Moment hierarchy for the spin-1/2 Heisenberg model on the diamond-decorated CdSO₄ net, J = (1, 1, 1, 1)

Spins 1/2 sit on the infinite CdSO₄ net with every bond replaced by a bonded pair of sites, each joined to both its ends. Its 3D cell has ten sites (A1, A2, B1 to B4, C1 to C4), and B1(−1,0,0) is B1 shifted by (−1,0,0) cells. Each cell's 20 bonds form four symmetry classes:
class 1, J₁ = 1: A1–B1, A1–B1(−1,0,0), A1–B2, A1–B2(−1,0,0), A2–B3, A2–B3(0,1,0), A2–B4, A2–B4(0,1,0) (making one-dimensional strands)
class 2, J₂ = 1: B1–B2, B3–B4 (making dimers)
class 3, J₃ = 1: A1–C1, A1–C2, A1–C3(0,0,1), A1–C4(0,0,1), A2–C1, A2–C2, A2–C3, A2–C4 (making one-dimensional strands)
class 4, J₄ = 1: C1–C2, C3–C4 (making dimers)
H = Σ J Sᵢ·Sⱼ counts each bond once, with ħ = 1. Bound the ground-state energy per site, e.

Bounds and proved ranges are rounded outwards (lower ends down, upper ends up), and a tiny safety margin can shift even round values. Gaps and percentages come from the printed numbers.

Let c₁, c₂, c₃, c₄ be the means of ⟨S·S⟩ over each class. Then e = 0.8 c₁ + 0.2 c₂ + 0.8 c₃ + 0.2 c₄. Adding angular momenta shows 4c₁ + 4c₃ ≥ −5/2 on an eight-arm star, 2c₁ + c₂ ≥ −3/4 on a triangle (A1, B1, B2) and 2c₃ + c₄ ≥ −3/4 on a triangle (A2, C1, C2). Multiplying by 0.1, 0.2 and 0.2 and summing gives e ≥ −0.5500.

Any state bounds e from above. These repeat a unit along the given cell vectors, perhaps with commuting or disjoint gates on top, so that interval arithmetic can evaluate them on the infinite lattice.
optimized unit | repeated by | e ≤
ten unentangled spins | (1,0,0) (0,1,0) (0,0,1) | −0.3 + 10⁻⁶
ten spins with 20 commuting gates exp(−iθSᶻSᶻ), one a bond, in local axes | (1,0,0) (0,1,0) (0,0,1) | −0.3878
one 10-site cluster | (1,0,0) (0,1,0) (0,0,1) | −0.3999
two 10-site clusters joined by four 4-site gates | (1,0,0) (0,2,0) (0,0,1) | −0.3999

The matrix ⟨P†Q⟩ over any list of operators is positive semidefinite in every state. A ground state averaged over symmetries keeps its energy, so entries can be equated under translations and 32 point operations, and many vanish or coincide by spin symmetries and time reversal. Optimizing over the remaining entries, or moments, is a semidefinite program, whose dual certificate is verified in interval arithmetic. Lists are centred on A1, B1 and C1, with 1 included, and reach is the sum of an operator's sites' distances from the centre, in bonds. For example, with A1, B1, C1 as sites 0 to 2, the matrix's real part, summed over components, includes
P \ Q | S₀ | S₁ | S₂ | iS₀×S₁ | iS₀×S₂
S₀ | 3/4 | c₁ | c₃ | −c₁ | −c₃
S₁ | c₁ | 3/4 | ⟨S₁·S₂⟩ | c₁ | 0
S₂ | c₃ | ⟨S₁·S₂⟩ | 3/4 | 0 | c₃
iS₀×S₁ | −c₁ | c₁ | 0 | 3/8 − (1/2)c₁ | (1/2)⟨S₁·S₂⟩
iS₀×S₂ | −c₃ | 0 | c₃ | (1/2)⟨S₁·S₂⟩ | 3/8 − (1/2)c₃

rung | operators added (how many at each centre) | moments | e ≥ | relative gap to −0.3999 | uncertified c₁, c₂, c₃, c₄ | seconds
1 | Sᵢ to reach 1 (9+4+4) | 12 | −0.9001 | 125% | −0.75, 0.75, −0.75, 0.75 | <0.1
2 | Sᵢ to reach 4 (49+58+58) | 160 | −0.9001 | 125% | −0.75, 0.75, −0.75, 0.75 | 0.1
3 | Sᵢ·Sⱼ on bonds to reach 4 (20+23+23) | 217 | −0.5501 | 38% | −0.31, −0.12, −0.31, −0.12 | <0.1
4 | Sᵢ×Sⱼ on bonds to reach 6 (56+35+35) | 539 | −0.4688 | 17% | −0.23, −0.23, −0.23, −0.23 | 0.3
5 | rank-2 SᵢSⱼ on bonds to reach 4 (20+23+23) | 539 | −0.4669 | 17% | −0.26, −0.14, −0.26, −0.14 | 0.3
6 | products of spins two steps apart to reach 3 (84+75+75) | 1067 | −0.4371 | 9.3% | −0.23, −0.19, −0.23, −0.19 | 1
7 | three-spin products to reach 2 (112+12+12) | 1396 | −0.4092 | 2.3% | −0.20, −0.24, −0.20, −0.24 | 2
8 | Sᵢ·Sⱼ on bonds to reach 5 (44+35+35); rank-2 SᵢSⱼ on bonds to reach 5 (44+35+35); three-spin products to reach 5 (160+232+232) | 4496 | −0.4070 | 1.8% | −0.20, −0.23, −0.20, −0.23 | 27
Rank 2 is the symmetric traceless part of the tensor product, and pairs two steps apart get all three products. Three-spin products live on connected triples, as Sᵢ(Sⱼ·Sₖ) and Sᵢ·(Sⱼ×Sₖ). The levels of a bond require −c₂ ≥ −0.25, but rungs 1 and 2 have −0.75 and −0.75. Rung 3 has 0.12.

Starting from rung 7's −0.4092, each group of operators is either dropped or extended by one shell, and the extensions' gains were used to choose rung 8:
operators | e ≥ if dropped | next reach (how many) | moments | e ≥ if extended
Sᵢ | −0.4159 | 5 (121+76+76) | 2133 | −0.4092
Sᵢ·Sⱼ on bonds | −0.4095 | 5 (44+35+35) | 1543 | −0.4092
Sᵢ×Sⱼ on bonds | −0.4157 | 7 (80+71+71) | 1936 | −0.4092
rank-2 SᵢSⱼ on bonds | −0.4092 | 5 (44+35+35) | 1543 | −0.4092
products of spins two steps apart | −0.4137 | 4 (228+165+165) | 2568 | −0.4078
three-spin products | −0.4371 | 3 (144+64+64) | 1687 | −0.4077
Dropping three-spin products costs most, 0.0279 or 300% of that rung's gap. Adding Sᵢ·Sⱼ on bonds gained 0.35 at first, but only 0.0003 of that is lost by dropping them now.

Rung 8 raises the −0.5500 worked out above to −0.4070, with a separate certificate that isn't printed. So −0.4070 ≤ e ≤ −0.3999, which is 0.0999 to 0.1070 below the unentangled state's −0.3. Diagonalizing 20 sites with periods (1,1,0) (1,−1,0) (0,0,1) gives an uncertified −0.4000. Minimizing and maximizing a mean under rung 7 and e ≤ −0.3999 bounds it too.
symmetry-averaged mean | rung 8, uncertified | best trial state | proved range
c₁ | −0.197 | 0.000 | −0.345 to 0.001
c₂ | −0.229 | −0.750 | ≤ 0.238
c₃ | −0.197 | −0.250 | not run
c₄ | −0.229 | −0.250 | ≤ 0.238
S·S on A1–A2 (2 steps) | 0.131 | not run | −0.185 to 0.244
S·S on A1–A1(1,0,0) (2 steps) | 0.131 | not run | −0.185 to 0.244
S·S on A1–B3 (3 steps) | −0.077 | not run | −0.239 to 0.175
S·S on A1–C1(1,0,0) (3 steps) | −0.077 | not run | not run
S·S on A1–A2(1,0,0) (4 steps) | 0.120 | not run | not run

At other values of J₄, rung 7 and a state with commuting gates, its repeating unit and angles chosen afresh for each row, give these bounds, beside the rung's uncertified means:
J₄ | e ≥ | e ≤ | relative gap | c₁ | c₂ | c₃ | c₄ | S·S on A1–A2
0.25 | −0.4363 | −0.4253 | 2.6% | −0.21 | −0.12 | −0.32 | 0.25 | 0.19
0.5 | −0.4239 | −0.4128 | 2.7% | −0.21 | −0.12 | −0.32 | 0.25 | 0.19
0.75 | −0.4121 | −0.4003 | 2.9% | −0.19 | −0.19 | −0.32 | 0.21 | 0.19
1.25 | −0.4376 | −0.4146 | 5.5% | −0.26 | −0.23 | −0.001 | −0.75 | 0.02
1.5 | −0.4751 | −0.4521 | 5.1% | −0.25 | −0.24 | 0.00 | −0.75 | −0.001
2 | −0.5501 | −0.5271 | 4.4% | −0.25 | −0.24 | 0.00 | −0.75 | −0.001